Enclosing the natural occupation numbers of triplet AlS⁺

AlS⁺ has a bond of 2.20 Å, with z pointing from Al to S. Ĥ is the Coulomb Hamiltonian of 8 electrons (20 more are frozen) in 8 orbitals: 7σ² 8σ² 3π³ 9σ¹ of Hartree–Fock (ROHF) in cc-pVTZ, and the 3 virtual combinations closest to the STO-3G space. Its rounded integrals define a finite-basis problem, not the continuum one. Energies are in mEh, with totals counted from E(ROHF) = −639.189 Eh. The spin-averaged Fock levels are 7σ −1122 (90% on S), 8σ −703 (63% on S), 3π −604/−437, 9σ −431 (84% on Al), 4π −9/−6 and 10σ 178 (67% on Al). Percentages are uncertified weights of orbitals on atoms and, below, of vectors in excitations i → a of the ROHF determinant (only the largest are listed).

ψ is the lowest of 592 ³B₂ states (in C₂v), and n₁ ≥ … ≥ n₈ are the eigenvalues of its spin-summed one-electron density matrix. Given sharp floors L under its energy and β under the next level, bound them from the energies E and occupations of trial states φ: Ritz vectors in the Hartree–Fock determinant's Krylov spaces. Bounds are rounded outwards. Widths are taken from the printed bounds; other table entries, intermediate steps and diagnostics use unrounded values.

As an exception, sums of occupations come from their rounded bounds. The margin (±) from Weyl's inequality is rounded up.

The second ³B₂ level (82% 8σ → 9σ), rounded down, is β = 131. A verified Cholesky factorization of Ĥ − β plus a rank-one term proves that only ψ lies below it (this step needs the whole matrix, and is not timed below). A converged Temple bound gives L ≈ −29.890. By Eckart, the angle between φ and ψ has sin²θ ≤ (E − L)/(β − L). Half of any orbital's occupation is a probability, sin²α, and no measurement separates two states by more than their angle, so α moves by at most θ. By min–max this holds for each n_k.

Krylov 6 lies 0.70816 above L, so θ ≤ arcsin √(0.70816/160.890) ≈ 0.06640. Its n₆ = 0.0237 has α = 0.1090, so ψ's lies between 2 sin²(0.1090 − θ) and 2 sin²(0.1090 + θ), in [0.003, 0.061]. Its n₃ = 1.9616 has α = 1.4317, so ψ's lies between 2 sin²(1.4317 − θ) and 2 sin²(1.4317 + θ), in [1.916, 1.990]. Weyl's inequality with the trace distance gives only n₆ = 0.0237 ± 0.133, which does not even prove it positive. The last column divides by the uncertified true n₆ = 0.0239.
φ | dimension | ms to find φ | E − L | θ ≤ | true θ (uncertified) | n₃ of φ | of ψ | n₆ of φ | of ψ | width/n₆
ROHF | 1 | <0.1 | 29.9 | 0.446 | 0.22 | 2 | [1.628, 2] | 0 | [0, 0.372] | 16
Krylov 2 | 2 | 2 | 6.54 | 0.204 | 0.13 | 1.9784 | [1.817, 2] | 0.0186 | [0, 0.175] | 7.3
Krylov 4 | 4 | 3 | 1.74 | 0.105 | 0.086 | 1.9643 | [1.888, 1.999] | 0.0238 | [0, 0.090] | 3.8
Krylov 6 | 6 | 4 | 0.708 | 0.0664 | 0.055 | 1.9616 | [1.916, 1.990] | 0.0237 | [0.003, 0.061] | 2.4
Krylov 8 | 8 | 5 | 0.213 | 0.0364 | 0.029 | 1.9608 | [1.938, 1.979] | 0.0237 | [0.010, 0.042] | 1.3
Krylov 12 | 12 | 7 | 0.0275 | 0.0131 | 0.0094 | 1.9606 | [1.953, 1.968] | 0.0237 | [0.018, 0.030] | 0.50
Krylov 16 | 16 | 8 | 0.00109 | 0.00261 | 0.0014 | 1.9601 | [1.9586, 1.9616] | 0.0239 | [0.0227, 0.0251] | 0.10

With Krylov 16's θ ≤ 0.00261:
occupation | φ's natural orbital | in φ | α | in ψ
n₁ | 95% 7σ | 1.9971 | 1.5330 | [1.99673, 1.99753]
n₂ | 100% 3π | 1.9886 | 1.4951 | [1.9877, 1.9894]
n₃ | 94% 8σ | 1.9601 | 1.4291 | [1.9586, 1.9616]
n₄ | 99% 9σ | 0.9999 | 0.7854 | [0.994, 1.006]
n₅ | 100% 3π | 0.9983 | 0.7846 | [0.993, 1.004]
n₆ | 100% 10σ | 0.0239 | 0.1095 | [0.0227, 0.0251]
n₇ | 100% 4π | 0.0186 | 0.0966 | [0.0176, 0.0197]
n₈ | 100% 4π | 0.0134 | 0.0820 | [0.0125, 0.0143]

The weak occupations, from n₆ on, add up to [0.0528, 0.0591], while 8 less the others gives [0.041, 0.070]. Between 0.02 and 1.98, a common rule for choosing active orbitals, lie n₃ to n₆, and provably no others. Lowering L by 0.1 would widen n₆ to [0.014, 0.036], by 1 to [0.001, 0.071] and by 10 to [0, 0.241].

Varying Al–S, with new orbitals, Krylov 16 gives:
Al–S | E − L | β − L | θ ≤ | n₃ of φ | of ψ | n₆ of φ | of ψ
1.90 Å | 0.000202 | 210 | 0.000981 | 1.9778 (8σ) | [1.97739, 1.97822] | 0.0153 (4π) | [0.01499, 0.01568]
2.20 Å | 0.00109 | 161 | 0.00261 | 1.9601 (8σ) | [1.9586, 1.9616] | 0.0239 (10σ) | [0.0227, 0.0251]
2.60 Å | 0.000721 | 138 | 0.00229 | 1.9285 (8σ) | [1.9268, 1.9303] | 0.0311 (10σ) | [0.0299, 0.0323]
3.00 Å | 6.84×10⁻⁵ | 182 | 0.000614 | 1.9257 (8σ) | [1.92519, 1.92613] | 0.0255 (10σ) | [0.02527, 0.02583]

So n₆ is higher at 2.60 Å than at any other value shown.